Temple and Schur bounds for V₃Cr as a square with coupled diagonals

Sites 1, 2, 4 are V⁴⁺ (s = 1/2); site 3 is Cr³⁺ (s = 3/2). H = Σ J Sᵢ·Sⱼ over 6 bonds (model values, cm⁻¹):
J = 80 on 2–4
J = 30 on 1–3
J = 20 on 1–2, 1–4
J = 10 on 2–3
J = 8 on 3–4
Bound E(S), the lowest energy of total spin S, and find the ground state's spin.

Bounds are rounded outwards (lower ones down, upper ones up), and the terms of Schur's sum are rounded up. Errors and differences come from the printed numbers.

With S(…) summing spins, H is H₀ = 30 S₁·S₃ + 80 S₂·S₄ + 10 S(1,3)·S(2,4) plus V = 10 S₁·S₂ + 10 S₁·S₄ − 2 S₃·S₄. If S(1,3) and S(2,4) have spins a and b, H₀ has Kambe's levels ε = 10 a(a+1) + 35 b(b+1) + 5 S(S+1) − 127.5. Piece by piece,
  10 S₁·S(2,4) ≥ −10×(1/2)×(1 + 1) = −10
  −2 S₃·S₄ ≥ −2×(3/2)×(1/2) = −1.5
So V ≥ −10 − 1.5 = −11.5.

By Weyl, a sector's nth level is at least its nth ε − 11.5; ρ is this bound for n = 2. Its first Kambe state has ⟨H⟩ = η ≥ E, where each bond of V adds J × projection factors × the dot product of the groups it joins. V's squared elements w to other states follow from 6j symbols, and only nonzero ones are listed. Temple gives E ≥ η − Σw/(ρ − η) if η < ρ. The Schur complement gives E ≥ L if L < ρ and Σ w/(ε − 11.5 − L) ≤ η − L.

S = 1, 3 multiplets: (a, b) = (1, 0) at ε = −97.5, (1, 1) at −27.5, (2, 1) at 12.5.
  η = −97.5 + 0 + 0 + 0 = −97.5, and ρ = −39.
  To (1, 1) at −27.5: w = (10 − 10 − 5×2)²×1/32 = 3.125
  To (2, 1) at 12.5: w = (10 − 10 − 2)²×5/32 = 0.625
  Temple: E ≥ −97.5 − 3.75/58.5 ≥ −97.5642.
  Schur: L = −97.5598 works, as 3.125/58.5598 + 0.625/98.5598 ≤ 0.053365 + 0.006342 = 0.059707 ≤ 0.0598.

S = 2, 3 multiplets: (a, b) = (2, 0) at ε = −37.5, (1, 1) at −7.5, (2, 1) at 32.5.
  η = −37.5 + 0 + 0 + 0 = −37.5, and ρ = −19.
  To (1, 1) at −7.5: w = (10 − 10 − 2)²×3/32 = 0.375
  To (2, 1) at 32.5: w = (10 − 10 + 3×2)²×3/32 = 3.375
  Temple: E ≥ −37.5 − 3.75/18.5 ≥ −37.7028.
  Schur: L = −37.5779 works, as 0.375/18.5779 + 3.375/58.5779 ≤ 0.02019 + 0.05762 = 0.07781 ≤ 0.0779.

S = 0, 1 multiplet: (a, b) = (1, 1) at ε = −37.5.
  η = −37.5 + 10×(−1/4)×(1/2)×(−2) + 10×(−1/4)×(1/2)×(−2) − 2×(5/4)×(1/2)×(−2) = −30, which is E.

Diagonalization certifies −97.55078 ≤ E(1) ≤ −97.55077. Errors from that upper end, relative to η − E ≈ −97.5 + 97.55077 = 0.05077, with Schur and Ritz keeping the lowest Kambe states exactly:
  Weyl: ≥ −109 (22551%)
  Temple: ≥ −97.5642 (26%)
  1 state: ≥ −97.5598 (18%), ≤ −97.5 (100%)
  2 states: ≥ −97.55132 (1.1%), ≤ −97.5423 (17%)
With the true second level, about −24.876, in place of ρ, Temple's formula would give −97.5 − 3.75/72.624 ≈ −97.55164, an error of 1.7%.

For other spins Weyl gives E(3) ≥ 51 from (2, 1). So S = 1 is lowest, by between −37.5779 + 97.55077 = 59.97287 and −37.5 + 97.55078 = 60.05078 cm⁻¹.